Onsager's bound for 58 ions in a round harmonic trap

58 classical point ions move in three dimensions: 40 of kind A (charge q = 1, stiffness s = 1), 3 of kind B (charge q = 2, stiffness s = 3) and 15 of kind C (charge q = 1, stiffness s = 6). A pair at distance r has the energy qq′/r, and the trap gives each particle qsρ²/2, where ρ is its distance from the centre. Enclose the lowest energy E₀.

Bounds are rounded outwards (lower ones down, upper ones up). Percentage gaps come from the printed bounds.

Onsager's idea is to smear each charge over a ball of radius a. By Newton's theorem that can only lower the repulsions, and it adds the self-energy 3q²/(5a). The result is a charged fluid, whose energy is convex in its density, so it can't lie below the fluid's equilibrium.

The fluid. A layer that encloses the charge y balances at ρ³ = y/s, and adds (3/2)(sy²)^(1/3) per unit charge, whose integral is 0.9(sy⁵)^(1/3). Stiffer kinds lie inside, with empty gaps between them.
kind | y | ρ | energy
C | 0 to 15 | 0 to 1.357 | 149.2033
B | 15 to 21 | 1.71 to 1.913 | 89.0599
A | 21 to 61 | 2.759 to 3.936 | 706.8705
The total is 945.1337.

Smearing also raises a particle's trap energy by (3/10)qsa². The two costs are least at a³ = q/s, when the ball has the fluid's density, and then total 0.9q²/a. The table uses the unrounded a.
kind | a | cost each | cost in all
A | 1 | 0.9 | 36.0000
B | 0.8736 | 4.120971 | 12.3629
C | 0.5503 | 1.635409 | 24.5311
Subtracting 72.8940 gives E₀ ≥ 872.23.

The best of 300 numerical descents gives 872.23 ≤ E₀ ≤ 878.72. Its particles lie at these ρ:
kind | fluid | crystal | 2a | median distance to the nearest particle of any kind
A | 2.76–3.94 | 40 at 3.30–3.43 | 2.00 | 1.82
B | 1.71–1.91 | 3 at 1.65–1.66 | 1.75 | 1.24
C | 0.00–1.36 | 1 at 0.03, 14 at 0.94–1.10 | 1.10 | 0.91

Overlapping balls account for 1.0% of the gap (uncertified, from unrounded values): 57 AA pairs within 2.00, the closest at 1.77 (under 0.1%); 12 BC pairs within 1.42, the closest at 1.19 (0.2%) and 44 CC pairs within 1.10, the closest at 0.89 (0.8%). The rest is the smeared crystal's energy above the fluid's. Relative to the correlation energy, 66.41, by which the crystal undercuts the 945.1337 of the fluid, the gap is 9.8%. Other shapes, each at its best size, do no better:
smearing | lower bound | gap
hollow spheres | 868.5 | 15%
Gaussian clouds | 869.76 | 13%
balls of one radius, 0.768 | 866.6 | 18%

By the virial theorem the trap holds a third of E₀, so in any ground state its energy is between 290.74 and 292.91.